A spin-1 Coulomb problem with Rashba coupling, in a Zeeman field

In effective atomic units, H = ½p² + 1.5(S_xp_y − S_yp_x) − ½S_z − 1/r, with spin-1 matrices S. Enclose E, the lowest level with J_z = L_z + S_z = 1, in the 2D continuum.

Bounds, including intermediate ones, are rounded outwards (lower ones down, upper ones up), and each ε up to which W ≥ 0 is proved is rounded down. Gaps and percentages come from the printed numbers.

Without the attraction, H₀ has the lowest band ½p² − √((1.5p_y)² + (1.5p_x)² + 0.5²). At its minimum the spin makes an angle with the field whose cosine is 2/9, and the energy is E₀ = −1.5²/2 − 0.5²/4.5 = −85/72.

Absorbing the coupling into a matrix gauge field costs at most (2.25 + 2.25)/2, so the diamagnetic inequality gives E ≥ −2 − 2.25 − 0.5 = −4.75. Giving 0.285p² to the attraction puts its lowest level in this sector, n = 1/2, at −2/0.57. Then the band of H₀ − 0.285p² starts at −1.5²/0.86 − 0.43·0.5²/4.5 ≥ −2.641. Together, E ≥ −6.150. From above, the trial function e^(−λr) with n, m, spin = 1/2, 0, +1 has ⟨H⟩ = 0.5λ² − 2λ − 0.5, and λ = 2 gives E ≤ −2.5.

To prove E ≥ ε, show that H − ε has no negative eigenvalue. For a share t of the kinetic energy, write H − ε = [t(p² + λ²)/2 − 1/r] + W. The bracket is diagonal in the Sturmians, which are Coulomb functions with the common exponent λ and ⟨1/r⟩ = 1. Its entries are tλn − 1, with n = radial nodes + |m| + ½, so only the first few are negative. If W ≥ 0, then W ≥ WP(PWP)⁻¹PW for any projector P (Aronszajn), and with P on a few Sturmians that leaves a finite matrix. For one function φ, with w = ⟨s, Wφ⟩ on each Sturmian s, the determinant changes sign, so that one negative eigenvalue is lifted, if ⟨φ, Wφ⟩ + Σw²/(tλn − 1) < 0. Sturmians left out of a table have w = 0.

Take t = 0.43, λ = 3 and ε = −3.98. Then the band of H₀ − 0.215p² starts at −1.5²/1.14 − 0.57·0.5²/4.5 ≥ −2.00536. That is at least ε + tλ²/2 = −2.045, so W ≥ 0. For the single Sturmian φ with n, m, spin = 1/2, 0, +1,
  Wφ = [0.855/r − 0.52 + 1.5(S_xp_y − S_yp_x) − ½S_z]φ.
The table has each operator's element between s and φ at λ = 1. By scaling, w is their sum with the weights −0.52/3 ≈ −0.17333, 1.5 and −0.5/3 ≈ −0.16667, plus 0.855 for s = φ.
s (n, m, spin) | overlap | S_xp_y − S_yp_x | S_z | w | tλn − 1 | w²/(tλn − 1)
1/2, 0, +1 | 1/2 | 0 | 1/2 | 0.68500 | −0.355 | −1.3218
3/2, 0, +1 | −1/2 | 0 | −1/2 | 0.17000 | 0.935 | 0.030909
3/2, 1, 0 | 0 | 1/2 | 0 | 0.75000 | 0.935 | 0.60160
The last column and ⟨φ, Wφ⟩ = 0.68500 add up to −0.0043 < 0. That lifts the bracket's only negative entry, so E ≥ −3.98.

A mixture φ = Σ c·s does better, at t = 0.46, λ = 2.5 and ε = −3.62. Then the band of H₀ − 0.23p² starts at −1.5²/1.08 − 0.54·0.5²/4.5 = −317/150. That covers ε + tλ²/2 = −2.1825. With ⟨X⟩ for ⟨s, Xφ⟩ at λ = 2.5,
  w = ⟨s, Wφ⟩ = 1.35·n·c + 0.495⟨1⟩ + 1.5⟨S_xp_y − S_yp_x⟩ − 0.5⟨S_z⟩.
s (n, m, spin) | c | ⟨1⟩ | ⟨S_xp_y − S_yp_x⟩ | ⟨S_z⟩ | w | tλn − 1 | w²/(tλn − 1)
1/2, 0, +1 | 15 | 3.0000 | −2.0000 | 3.0000 | 7.1100 | −0.425 | −118.95
3/2, 0, +1 | 0 | −3.0000 | 0 | −3.0000 | 0.015000 | 0.725 | 3.10e-4
3/2, 1, 0 | −4 | −2.4000 | 8.7247 | 0 | 3.7991 | 0.725 | 19.908
5/2, 0, +1 | 0 | 0 | 2.0000 | 0 | 3.0000 | 1.875 | 4.8000
5/2, 1, 0 | 0 | 1.38564 | 0 | 0 | 0.68589 | 1.875 | 0.251
5/2, 2, −1 | 1 | 1.0000 | −4.8990 | −1.0000 | −2.9785 | 1.875 | 4.7314
7/2, 1, 0 | 0 | 0 | −0.50000 | 0 | −0.75000 | 3.025 | 0.186
7/2, 2, −1 | 0 | −0.44721 | 0 | 0.44721 | −0.44497 | 3.025 | 0.0655
Here Σ cw = 88.48 and the last column sums to −89.01. Their total is negative, so E ≥ −3.62.

Now P takes all Sturmians with n ≤ N. The upper bound is Rayleigh–Ritz's in the same shells, with its own λ, and both are checked in interval arithmetic.
N | functions | λ | t | lower | upper | gap/binding | seconds, given λ
1/2 | 1 | 2.8 | 0.46 | −3.98 | −2.5 | 0.62 | 0.009
3/2 | 3 | 2.7 | 0.44 | −3.644 | −3.35 | 0.12 | 0.009
5/2 | 6 | 2.7 | 0.43 | −3.5885 | −3.569 | 0.0081 | 0.009
9/2 | 12 | 2.7 | 0.43 | −3.582916 | −3.58267 | 1.0e-4 | 0.009
13/2 | 18 | 2.7 | 0.43 | −3.58285097 | −3.5828482 | 1.2e-6 | 0.009
19/2 | 27 | 2.7 | 0.43 | −3.5828502391 | −3.5828502358 | 1.4e-9 | 0.009
The binding energy obeys 2.4022946802 ≤ E₀ − E ≤ 2.4022946836, and relative gaps use its lower end. The earlier lower bounds fall short of the best upper one by 49% (diamagnetic inequality), 107% (shared kinetic energy), 17% (one-function projection) and 1.5% (mixture).

Perturbation theory from −2 adds −0.5 at first order, and −1.125 (|m| = 1) at second order. Its total, −3.6250, is below the best lower bound by 1.8% of the binding energy.

At N = 9/2 and λ = 2.7, a small t leaves more Sturmians with tλn < 1, and a large t makes W ≥ 0 fail sooner:
t | 1/(tλ) | W ≥ 0 is proved up to ε = | lower
0.04 | 9.26 | −1.372 | none found
0.1 | 3.70 | −1.665 | −3.5864
0.2 | 1.85 | −2.180 | −3.58353
0.43 | 0.861 | −3.573 | −3.582916
0.71 | 0.522 | −6.484 | −6.49

The best Ritz function's moments (uncertified), with the first trial's in brackets, are ⟨1/r⟩ ≈ 4.11 (4.00), ⟨r⟩ ≈ 0.476 (0.500), ⟨S_xp_y − S_yp_x⟩ ≈ −1.56 (0) and ⟨S_z⟩ ≈ 0.709 (1.00). The weights of abs(m) = 0, 1 and 2 are 0.74264, 0.22332 and 0.03404.

Other levels, bounded the same way:
sector | level | lower | upper | level − E ≥ | ≤
J_z = 0 | 1 | −3.8443 | −3.8440 | −0.2615 | −0.2611
J_z = 2 | 1 | −1.8571 | −1.8570 | 1.7257 | 1.7259
J_z = −1 | 1 | −2.9725 | −2.9724 | 0.6103 | 0.6105

Varying the Zeeman field:
Zeeman field | E₀ | binding at least | at most
0 | −1.125 | 2.1249 | 2.1250
0.25 | −41/36 | 2.2718 | 2.2719
0.5 | −85/72 | 2.4022 | 2.4023
1 | −97/72 | 2.6066 | 2.6068
2 | −145/72 | 2.7555 | 2.7556